Anisotropic two-photon Rabi model: lowest level of a sector

A doublet (σz = ±1, σ₊ = σ₋† = |↑⟩⟨↓|) couples to an untruncated oscillator a. In units of a's quantum,
H = a†a + 2.5σz + 0.2(a²σ₊ + a†²σ₋) + 0.1(a†²σ₊ + a²σ₋).
Enclose the lowest energy E among the states that H connects to |1,↓⟩ (one quantum).

Bounds are rounded outwards (lower ones down, upper ones up). Gaps, misses and percentage errors come from the printed numbers.

a²σ₊ annihilates |1,↓⟩, and a†²σ₊ and a†²σ₋ alternately generate |1,↓⟩, |3,↑⟩, |5,↓⟩, |7,↑⟩, |9,↓⟩, …. In this chain d(n) = ⟨n|H|n⟩ and β(n) = ⟨n−1|H|n⟩², counting sites from 0.
|4j+1,↓⟩: d(2j) = (4j+1) − 2.5 = 4j − 1.5, β(2j) = 0.04(4j+1)(4j).
|4j+3,↑⟩: d(2j+1) = (4j+3) + 2.5 = 4j + 5.5, β(2j+1) = 0.01(4j+3)(4j+2).
Thus d = −1.5, 5.5, 2.5, 9.5, 6.5, 13.5, 10.5, 17.5, … and β = 0, 0.06, 0.8, 0.42, 2.88, 1.1, 6.24, 2.1, ….

For any weight q > 0, a link can lower the energy by at most qψ(n)² + (β/q)ψ(n−1)², by a completed square. So H ≥ diag R, with R(n) = d(n) − q(n) − β(n+1)/q(n+1) and q(0) = 0. The weights q(2j) = 0.2(4j+1) and q(2j+1) = 0.8(4j+3) give, for n ≥ 1,
R(2j) = 4j − 1.5 − 0.2(4j+1) − 0.0125(4j+2) = 3.15j − 1.725,
R(2j+1) = 4j + 5.5 − 0.8(4j+3) − 0.2(4j+4) = 2.3.
So R = −1.525, 2.3, 1.425, 2.3, 4.575, … and E ≥ R(0) = −1.525.

Now keep sites 0 to 3 exact. For the tail, q(2j) = 0.625(4j+1) and q(2j+1) = 0.625(4j+3) give, for n ≥ 1,
R(2j) = 4j − 1.5 − 0.625(4j+1) − 0.016(4j+2) = 1.436j − 2.157,
R(2j+1) = 4j + 5.5 − 0.625(4j+3) − 0.064(4j+4) = 1.244j + 3.369.
Beyond site 3, R(n) ≥ R(4) = 0.715 ≥ x = −1.509, so there the pivots of H − x, eliminated inwards by p(n) = d(n) − x − β(n+1)/p(n+1), are at least q(n). From q(4) = 5.625, rounding down:
p(3): 11.009 − 2.88/5.625 → 10.497
p(2): 4.009 − 0.42/10.497 → 3.9689
p(1): 7.009 − 0.8/3.9689 → 6.8074
p(0): 0.009 − 0.06/6.8074 → 0.0001
All are positive, so E ≥ −1.509. The state ψ = (200, −7, 2) has Σψ² = 40053 and Σdψ² = −60000 + 269.5 + 10 = −59720.5, and the links subtract 2(1400√0.06 + 14√0.8) ≥ 710.9, so ⟨H⟩ ≤ (−59720.5 − 710.9)/40053 ≤ −1.5087.

The coupling lowers the level by S = d(0) − E ≈ 0.00881. Each row is a separate certificate, whose pivots keep more digits than the worked ones.
last site kept | lower (pivots) | upper (chain cut there) | gap/S | time
1 | −1.50889 | −1.50856 | 0.037 | 3 ms
2 | −1.5088179 | −1.5088115 | 7.3e-4 | 5 ms
3 | −1.50881415 | −1.50881402 | 1.5e-5 | 4 ms
4 | −1.5088141066 | −1.5088141047 | 2.2e-7 | 4 ms

The bound −1.525 misses by 184% of S, of which 32% is ⟨R⟩ − R(0) and 68% the dropped squares. Uncertified, ⟨a†a⟩ ≈ 1.00 and ⟨σz⟩ ≈ −0.997.

Second-order perturbation theory about site 0 gives −1.5 − 0.06/7 ≈ −1.5085714, which is too high by 2.8% of S. Fourth order adds (0.06/7²)(0.06/7 − 0.8/4) ≈ −0.0002344, and the sum, −1.5088058, is too high by 0.094% of S. Without the odd links (rotating-wave approximation) the lowest level is the unpaired |1,↓⟩, at −1.5, which is too high by 100% of S.

With the couplings scaled by λ, new round weights, and the miss and S taken from each row's upper bound:
λ | bound from the least R | E | its miss/S
0.25 | −1.502000 | [−1.500537, −1.500536] | 273%
0.5 | −1.50625 | [−1.50216, −1.50215] | 191%
1.5 | −1.5600 | [−1.5206, −1.5205] | 193%
2 | −1.6250 | [−1.5387, −1.5386] | 224%
3 | −1.950 | [−1.606, −1.605] | 329%